The saturation field of the spin-1 Heisenberg comb

Each cell n ∈ ℤ has spins aₙ and bₙ of length 1 (ħ = 1), and

H = H₀ − h Sᶻ_total, with H₀ = Σₙ [aₙ·aₙ₊₁ + 2 aₙ·bₙ].

Bracket h_sat, the least h at which the polarized state is a ground state.

Upper bounds are rounded up, after adding a tiny safety margin.

The polarized state has ⟨H₀⟩ = 1 + 2 × 1 = 3 per cell. A magnon (one spin lowered by a step) of momentum k costs an eigenvalue of h + T, where the Hermitian matrix T has

T_aa = −4 + 2 cos k, T_bb = −2, T_ab = 2.

With u = cos k, det(h + T) = h² + 2uh − 6h − 4u + 4. This is h(h − 4) at k = 0 and h² − 8h + 8 at k = π. Over all k, the largest root in h occurs at k = π. Below it a magnon lowers the energy, so h_sat ≥ h₁ = 4 + 2√2 ≈ 6.828427.

For each spin let ν = s − Sᶻ and β = S⁺/√(2s). Then, summing the quadratic form over sites, H = const + β†(h + T)β + V, with

V = Σₙ [ν(aₙ)ν(aₙ₊₁) + 2 ν(aₙ)ν(bₙ) + (h − 4) ν(aₙ)(ν(aₙ) − 1)/2 + (h − 2) ν(bₙ)(ν(bₙ) − 1)/2].

Every part is nonnegative at h₁, so h_sat = h₁ exactly.

For comparison, H is the sum of the translates of

K = a₁·a₂ + 2 a₁·b₁ − h[(1/2) (aᶻ₁ + aᶻ₂) + bᶻ₁],

whose polarized state lies below all its states with 1, 2, 3 and 4 magnons beyond h ≈ 8.00000, 6.946, 4.311 and 2.905 respectively (no larger number needs more than the highest of these), so h_sat ≤ 8.00001. Adding to K the best terms that cancel between translates gives 6.82843.

With coupling g on aₙ·bₙ, the cluster b₁…b₃ confirms each h₁ as h_sat to 0.00001:

g | h₁ | reached at
−2 | 2√2 ≈ 2.8284 | k = π
0.5 | (5 + √17)/2 ≈ 4.5616 | k = π
1 | 3 + √5 ≈ 5.2361 | k = π
3 | 5 + √13 ≈ 8.6056 | k = π
4 | 6 + 2√5 ≈ 10.4721 | k = π
6 | 8 + 2√10 ≈ 14.3246 | k = π